Hydrogen in a spherical cavity: Temple and Lehmann bounds

In atomic units, H = −½∇² − 1/r acts in the 3D continuum region r < 4, with ψ = 0 at r = 4. Enclose E, the lowest level with ℓ = 3. Levels are counted within that sector.

Bounds, including intermediate ones, are rounded outwards (lower ones down, upper ones up). Gaps and percentages come from the printed numbers.

If E < ρ ≤ E₂, the second level, then (H − E)(H − ρ) ≥ 0. That gives Temple's E ≥ ⟨H⟩ − variance/(ρ − ⟨H⟩) whenever ⟨H⟩ < ρ. Removing the wall at r = 4 lowers every level, to the Coulomb level n = 3 + 2 = 5, so E₂ ≥ −1²/(2·5²) = −0.02000. A share 0.096 of the kinetic energy holds −1/r above its level n = 4, −0.03125/0.096. The other 0.904 sees the empty cavity, whose second level exceeds 3.391, so E₂ ≥ 0.904·3.391 − 0.03125/0.096 ≥ 2.739. The tangent 1/r ≤ (27/32)/r² + 8/27 turns the empty cavity's Bessel order 7/2 into 13/4. That function's second positive zero exceeds 10.09, so E₂ ≥ 10.09²/32 − 8/27 ≥ 2.885. Rounding down, take ρ = 2.8.

Put r = 4x and write the radial function as r³ f(x). On 0 < x < 1,
  Hf = [−x f″ − 8f′ − 8f]/(32x).
The measure is x⁸ dx, and f needs f(1) = 0. The first three basis functions are
  f₁ = 1 − x,  Hf₁ = 1/4
  f₂ = x − x²,  Hf₂ = −(1/4)/x + 5/16 + (1/4)x
  f₃ = x² − x³,  Hf₃ = −9/16 + (11/16)x + (1/4)x²
i, j | ⟨fᵢ, fⱼ⟩ | ⟨fᵢ, Hfⱼ⟩ | ⟨Hfᵢ, Hfⱼ⟩
1, 1 | 1/495 | 1/360 | 1/144
1, 2 | 1/660 | 1/440 | 41/5760
2, 2 | 1/858 | 31/15840 | 85/11088
1, 3 | 1/858 | 1/528 | 51/7040
2, 3 | 1/1092 | 233/137280 | 1021/126720
3, 3 | 1/1365 | 73/48048 | 4759/549120

Alone, f₁ has ⟨H⟩ = 11/8 ≈ 1.375 and variance 1.547. Subtracting 1.547/1.425 ≈ 1.086 gives E ≥ 0.28.
The 2×2 secular equation 48ε² − 248ε + 221 = 0 has roots 1.1448 and 4.0219 (rounded up), so E ≤ 1.1448. Lehmann's vector, which maximizes the Temple bound, is near
  f = 11f₁ − 9f₂ = 11 − 20x + 9x²,
  Hf = (9/4)/x − 1/16 − (9/4)x,
with ⟨H⟩ = 9191/8000 ≈ 1.148875 and variance 0.014559. Subtracting 0.014559/1.6511 ≈ 0.008818 gives E ≥ 1.14005.
The 3×3 secular equation 6144ε³ − 76544ε² + 230776ε − 172991 = 0 has roots 1.1436, 2.9402 and 8.3748 (rounded up), so E ≤ 1.1436. Lehmann's vector is near
  f = 9f₁ − 12f₂ + 4f₃ = 9 − 21x + 16x² − 4x³,
  Hf = 3/x − 15/4 − (1/4)x + x²,
with ⟨H⟩ = 1639/1432 ≈ 1.144553 and variance 0.004244. Subtracting 0.004244/1.655 ≈ 0.002564 gives E ≥ 1.14198.

More polynomials close the gap, which is given relative to Δ = E₂ − E ≈ 1.78:
functions | Ritz upper | Temple with Ritz's vector | Lehmann lower | gap/Δ | seconds
1 | 1.4 | 0.2 | 0.2 | 0.67 | 0.001
2 | 1.1448 | 1.1213 | 1.1400 | 0.0027 | 0.002
3 | 1.1436 | 1.1392 | 1.1420 | 9.0e-4 | 0.004
4 | 1.143072 | 1.142836 | 1.143013 | 3.3e-5 | 0.004
6 | 1.14306296 | 1.14306254 | 1.14306282 | 7.9e-8 | 0.006

The lower bound that each floor gives, with three functions (the last is min Hψ/ψ for a polynomial with one node):
floor | ρ | Lehmann
free atom | −0.02 | no bound
shared kinetic energy | 2.739 | 1.14197
inverse-square tangent | 2.885 | 1.14224
local energy | 2.92 | 1.14233
At ρ = 2.8, raising the lower bound from 1.1420 to 1.14306282 closes 66% of the 3-function gap.

Local-energy bounds on the lowest level at four values of ℓ:
ℓ | lower | upper
0 | −0.4833 | −0.4832
1 | 0.1435 | 0.1436
2 | 0.6213 | 0.6214
3 | 1.1430 | 1.1431
So E lies above the lowest levels of ℓ = 0, 1 and 2.